Error bounds on the spin population of P in quartet BeP

BeP has a bond of 2.08 Å, with z pointing from Be to P. Ĥ is the Coulomb Hamiltonian of 7 electrons (12 more are frozen) in 8 orbitals: 5σ² 6σ² 2π² 7σ¹ of Hartree–Fock (ROHF) in cc-pVTZ, and the 3 virtual combinations closest to the ANO-RCC-MB space. Its rounded integrals define a finite-basis problem, not the continuum one. Energies are in mEh, with totals counted from E(ROHF) = −355.322 Eh. The spin-averaged Fock levels are 5σ −728 (80% on P), 6σ −388 (80% on P), 2π −165 (91% on P), 7σ −116 (97% on Be), 3π 135 (91% on Be) and 8σ 352 (63% on Be). Percentages are uncertified weights of orbitals on atoms and, below, of vectors in excitations i → a of the ROHF determinant (only the largest are listed).

ψ is the lowest of 352 ⁴A₂ states (in C₂v), and A is the spin population of P, n↑ − n↓ on that atom for the largest S_z. Operators are projected on these states. Atomic orbitals are the valence ANO-RCC-MB functions, projected on the active orbitals and Löwdin-orthogonalized. Enclose ⟨A⟩ in ψ from the means E, a and standard deviations σ, Δ of Ĥ, A in trial states φ: configuration interaction truncated by excitation rank. A sharp floor under the second level may be used. Bounds are rounded outwards. Widths are taken from the printed bounds; other table entries, intermediate steps and diagnostics use unrounded values.

As an exception, ratios quoted in the text come from the printed numbers. Bounds on sin θ are rounded up, and the worst-case cos θ down.

The one-electron matrix of n↑ has the rounded eigenvalues 0 (×4), 1 (×4). Filling the unrounded ones from either end with 5 up spins and 2 down spins gives A₋ = −1 ≤ A ≤ A₊ = 4. Shell by shell, ROHF gives 2×0.9116 (2π) + 0.0353 (7σ) ≈ 1.859. The determinant's Δ² = 0.682² is 35% 2π → 3π, 33% 5σ → 8σ and 25% 6σ → 8σ, and its σ² = 139² is 15% 6σ 2π → 3π 8σ, 15% 6σ² → 8σ² and 11% 5σ² → 8σ². The second ⁴A₂ level (64% 6σ → 7σ), rounded down, is β = 125. A verified Cholesky factorization of Ĥ − β plus a rank-one term proves that only ψ lies below it (this step needs the whole matrix, and is not timed below).

Write ψ = φ cos θ + χ sin θ, with χ ⊥ φ. Any admixture of levels above β adds to the spread of φ's energy, so (Temple, Eckart) tan θ ≤ σ/(β − E), which for CIS is 132.9/(125 + 2.8): at worst, sin θ = 0.722 and cos θ = 0.6918. If B ⪰ 0 has mean b in φ, Cauchy–Schwarz gives ⟨B⟩ ≥ ⟨ψ|B|φ⟩²/b ≥ (b cos θ − Δ sin θ)²/b for a positive bracket (Weinhold). Here a = 1.941 and Δ = 0.6821. For B = A + 1 the bracket is 2.941×0.6918 − 0.6821×0.722 = 1.542, so ⟨A⟩ ≥ −1 + 1.542²/2.941 ≈ −0.2. For B = 4 − A the bracket is 2.059×0.6918 − 0.6821×0.722 = 0.932, so ⟨A⟩ ≤ 4 − 0.932²/2.059 ≈ 3.58.

The same steps for each trial state, with the milliseconds taken to find it, give:
φ | dimension | ms | E | σ | a | Δ | sin θ ≤ | lower | upper
ROHF | 1 | <0.1 | 0.0 | 139 | 1.859 | 0.682 | 0.743 | −0.31 | 3.60
CIS | 14 | 0.2 | −2.8 | 133 | 1.941 | 0.682 | 0.722 | −0.19 | 3.58
CISD | 83 | 1 | −25.1 | 36.0 | 1.936 | 0.760 | 0.234 | 1.44 | 2.38
CISDT | 220 | 3 | −26.0 | 11.9 | 1.946 | 0.761 | 0.0785 | 1.81 | 2.08
CISDTQ | 330 | 7 | −26.1 | 2.84 | 1.946 | 0.761 | 0.0189 | 1.916 | 1.976

The ROHF value, 1.8586, is first excluded by CISDTQ, and that proves that correlation in this space raises ⟨A⟩ by 0.057 to 0.118. ⟨A⟩ is positive, as CISD is the first to prove. The width at CISDTQ is 69% of 0.0872, the distance from ROHF's 1.8586 to the uncertified true 1.9458.

Diagonalization (uncertified) gives E₀ = −26.06 and ⟨A⟩ = 1.9458, and locates the slack. For some of the trial states, the table compares the bound on sin θ that an exact E₀ would allow with the true value, and then shows what the error χ is made of and how much it changes ⟨A⟩:
φ | E − E₀ | Eckart's √((E − E₀)/(β − E₀)) | true sin θ | χ | unsigned cosine of χ and (A − a)φ | linear term, sin 2θ ⟨χ, Aφ⟩ | ⟨A⟩ − a
CIS | 23 | 0.40 | 0.21 | 85% doubles | 0.0096 | −0.0027 | 0.0045
CISD | 0.96 | 0.080 | 0.031 | 79% triples | 0.21 | 0.0097 | 0.0095
CISDT | 0.088 | 0.025 | 0.0081 | 90% quadruples | 0.041 | −0.00051 | −0.00055
CISDTQ | 0.0035 | 0.0049 | 0.0013 | 96% 5-fold excitations | 0.0037 | 7.2×10⁻⁶ | 5.7×10⁻⁶

At CISD, the bound on sin θ is 7.5 times the truth: it allows for an error only 151 above E₀, while the root-mean-square excitation is 1170. For CISD, (A − a)φ is 95% singles and χ mainly triples, and taking the two as parallel overstates the linear term 4.8-fold.

With CISDTQ's sin θ ≤ 0.0189, other observables are bounded too:
observable | range | ROHF | a | Δ | lower | upper
inverse-distance sum at Be, Σ1/r over the active electrons, with r measured from the Be nucleus (in a₀⁻¹) | [1.88, 3.48] | 2.301 | 2.320 | 0.208 | 2.312 | 2.329
Be–P midpoint density, the density of all electrons halfway between those nuclei (in a₀⁻³) | [0, 0.115] | 0.1103 | 0.1061 | 0.0215 | 0.1052 | 0.1069

Varying Be–P, with new orbitals, CISDTQ gives:
Be–P | β − E | σ | sin θ ≤ | range | a | Δ | lower | upper
1.80 Å | 179 | 2.77 | 0.0156 | [−1, 4] | 1.748 | 0.788 | 1.722 | 1.773
2.08 Å | 151 | 2.84 | 0.0189 | [−1, 4] | 1.946 | 0.761 | 1.916 | 1.976
2.40 Å | 114 | 2.53 | 0.0222 | [−1, 4] | 2.216 | 0.730 | 2.181 | 2.249

So ⟨A⟩ rises at each step from 1.80 Å to 2.40 Å.